Free energy of a four-state model with exclusions on the square lattice

Each site of the infinite square lattice is in one of the states a, b, c, d. Nearest neighbours may not form the pairs cd or dd, in either order. The states have activities (1, 1, 3, 3). Bound κ = lim Z^(1/N), where Z sums these weights on a rectangle of N sites with free boundaries. The free energy per site is −kT ln κ.

Bounds are rounded outwards (lower ones down, upper ones up). Gaps and percentages come from the printed numbers.

Let λₙ and μₙ be the growth factors of Z per row on an open strip and on a cylinder, with rows of n sites. Building Z column by column instead uses a matrix S that is symmetric, because the weights are mirror symmetric. Rayleigh's principle for S, with half of a strip as trial vector, gives κ^(n−m) ≥ λₙ/λₘ for odd m < n, and tr Sⁿ gives κⁿ ≤ μₙ for even n (Calkin–Wilf).

Each growth factor is the top eigenvalue of a transfer matrix T. Rows equivalent under spatial symmetry or exchanging a with b form one class, as do those joined by a slash, which continue alike. Entry (i, j) sums the weights of all rows of class j that can follow one of class i. Rows that are forbidden, or that nothing can follow, are left out.

Strip of 1, on a, c, d: T = [2 3 3; 2 3 0; 2 0 0] has the characteristic factor x³ − 5x² − 6x + 18, so λ₁ ≈ 5.4958.
Strip of 2, on aa/ab, ac, ad, cc: T = [4 12 12 9; 4 12 6 9; 4 6 6 0; 4 12 0 9] has the characteristic factor x³ − 31x² + 66x + 900, so λ₂ ≈ 27.391. Closing it changes nothing, so μ₂ = λ₂.
Strip of 3, on aaa/aab/aba, aac/abc, aad/abd, aca/acb, acc, ada/adb, cac, cad, ccc, dad: T = [8 24 24 12 36 12 18 36 27 18; 8 24 12 12 36 12 18 18 27 0; 8 12 12 12 18 12 0 0 0 0; 8 24 24 12 36 0 18 36 27 18; 8 24 12 12 36 0 18 18 27 0; 8 24 24 0 0 0 18 36 0 18; 8 24 0 12 36 12 18 0 27 0; 8 12 0 12 18 12 0 0 0 0; 8 24 0 12 36 0 18 0 27 0; 8 0 0 12 0 12 0 0 0 0] maps (22, 20, 9, 21, 19, 11, 18, 8, 17, 4) to (3083, 2759, 1250, 2951, 2627, 1556, 2507, 1142, 2375, 560), so 2759/20 ≤ λ₃ ≤ 1142/8. Numerically, λ₃ ≈ 139.25.
Cylinder of 3, on aaa/aab, aac/abc, aad/abd, acc, ccc: T = [8 36 36 54 27; 8 36 24 54 27; 8 24 24 18 0; 8 36 12 54 27; 8 36 0 54 27] maps (25, 24, 11, 23, 22) to (3296, 3164, 1454, 3032, 2900), so 2900/22 ≤ μ₃ ≤ 1454/11. Numerically, μ₃ ≈ 131.85.
Strip of 4, on aaaa/aaab/aaba/aabb/abab/abba, aaac/aabc/abac/abbc, aaad/aabd/abad/abbd, aaca/aacb/abca/abcb, aacc/abcc, aada/aadb/abda/abdb, acac/acbc, acad/acbd, acca/accb, accc, adac/adbc, adad/adbd, caac/cabc, caad/cabd, cacc, ccad, cccc, daad/dabd: T = [16 48 48 48 72 48 72 72 36 108 72 72 36 72 108 108 81 36; 16 48 24 48 72 48 72 36 36 108 72 36 36 36 108 54 81 0; 16 24 24 48 36 48 36 36 36 54 36 36 0 0 0 0 0 0; 16 48 48 48 72 24 72 72 36 108 36 36 36 72 108 108 81 36; 16 48 24 48 72 24 72 36 36 108 36 0 36 36 108 54 81 0; 16 48 48 24 36 24 36 36 0 0 36 36 36 72 54 54 0 36; 16 48 24 48 72 24 72 36 36 108 36 36 36 36 108 54 81 0; 16 24 24 48 36 24 36 36 36 54 36 36 0 0 0 0 0 0; 16 48 48 48 72 0 72 72 36 108 0 0 36 72 108 108 81 36; 16 48 24 48 72 0 72 36 36 108 0 0 36 36 108 54 81 0; 16 48 24 24 36 24 36 36 0 0 36 36 36 36 54 54 0 0; 16 24 24 24 0 24 36 36 0 0 36 36 0 0 0 0 0 0; 16 48 0 48 72 48 72 0 36 108 72 0 36 0 108 0 81 0; 16 24 0 48 36 48 36 0 36 54 36 0 0 0 0 0 0 0; 16 48 0 48 72 24 72 0 36 108 36 0 36 0 108 0 81 0; 16 24 0 48 36 24 36 0 36 54 36 0 0 0 0 0 0 0; 16 48 0 48 72 0 72 0 36 108 0 0 36 0 108 0 81 0; 16 0 0 48 0 48 0 0 36 0 0 0 0 0 0 0 0 0] maps (43, 39, 18, 41, 37, 20, 37, 17, 39, 35, 19, 9, 35, 16, 33, 15, 32, 7) to (30544, 27538, 12562, 29056, 26050, 14428, 26374, 12082, 27568, 24886, 13168, 6472, 24784, 11194, 23620, 10714, 22456, 5020), so 13168/19 ≤ λ₄ ≤ 14428/20. Numerically, λ₄ ≈ 708.74.
Cylinder of 4, on aaaa/aaab/aabb/abab, aaac/aabc/abac, aaad/aabd/abad, aacc/abcc, acac/acbc, acad/acbd, accc, adad/adbd, cccc: T = [16 96 96 144 72 144 216 72 81; 16 96 72 144 72 108 216 36 81; 16 72 72 72 36 72 54 36 0; 16 96 48 144 72 72 216 0 81; 16 96 48 144 72 72 216 36 81; 16 72 48 72 36 72 54 36 0; 16 96 24 144 72 36 216 0 81; 16 48 48 0 36 72 0 36 0; 16 96 0 144 72 0 216 0 81] maps (56, 53, 25, 50, 51, 24, 48, 13, 46) to (37742, 35810, 16736, 33878, 34346, 16136, 32414, 8672, 30950), so 8672/13 ≤ μ₄ ≤ 33878/50. Numerically, μ₄ ≈ 674.94.

Each eigenvalue lies between a Rayleigh quotient and the largest ratio (Tv)ᵢ/vᵢ of a positive vector (Collatz–Wielandt), and what follows uses those enclosures unrounded, or the exact values. The table takes the best m, and gives the least gap so far in ln κ over the estimated entropy, Δ ≈ 1.01 per site. The time at n = 5 includes finding μ₅.
n | m | κ ≥ | κ ≤ | gap/Δ | time
2 | 1 | 4.9839 | 5.2337 | 4.8% | <0.01 s
3 | 1 | 5.0336 | – | 3.9% | <0.01 s
4 | 3 | 5.0897 | 5.0971 | 0.14% | <0.01 s
5 | 3 | 5.0912 | – | 0.11% | 0.02 s
6 | 5 | 5.09345 | 5.09380 | 0.0068% | 0.07 s
7 | 5 | 5.09353 | – | 0.0052% | 0.07 s
8 | 7 | 5.093653 | 5.093672 | 0.00037% | 2 s
9 | 7 | 5.093657 | – | 0.00029% | 2 s

Parity matters here: μ₃^(1/3) = 5.0897 is below κ. In ln κ, the row n = 4 lies 0.077% of Δ below the best lower bound and 0.067% above the best upper one, whereas the naive λ₄^(1/4) = 5.160 lies 1.3% above the upper.

Altogether 5.093657 ≤ κ ≤ 5.093672, so 1.6279960 ≤ ln κ ≤ 1.6279990. Averaging each interaction independently, like Pauling, gives κ ≈ 8 × (37/64)² = 2.6738, whose logarithm lies 64% of Δ below the lower bound.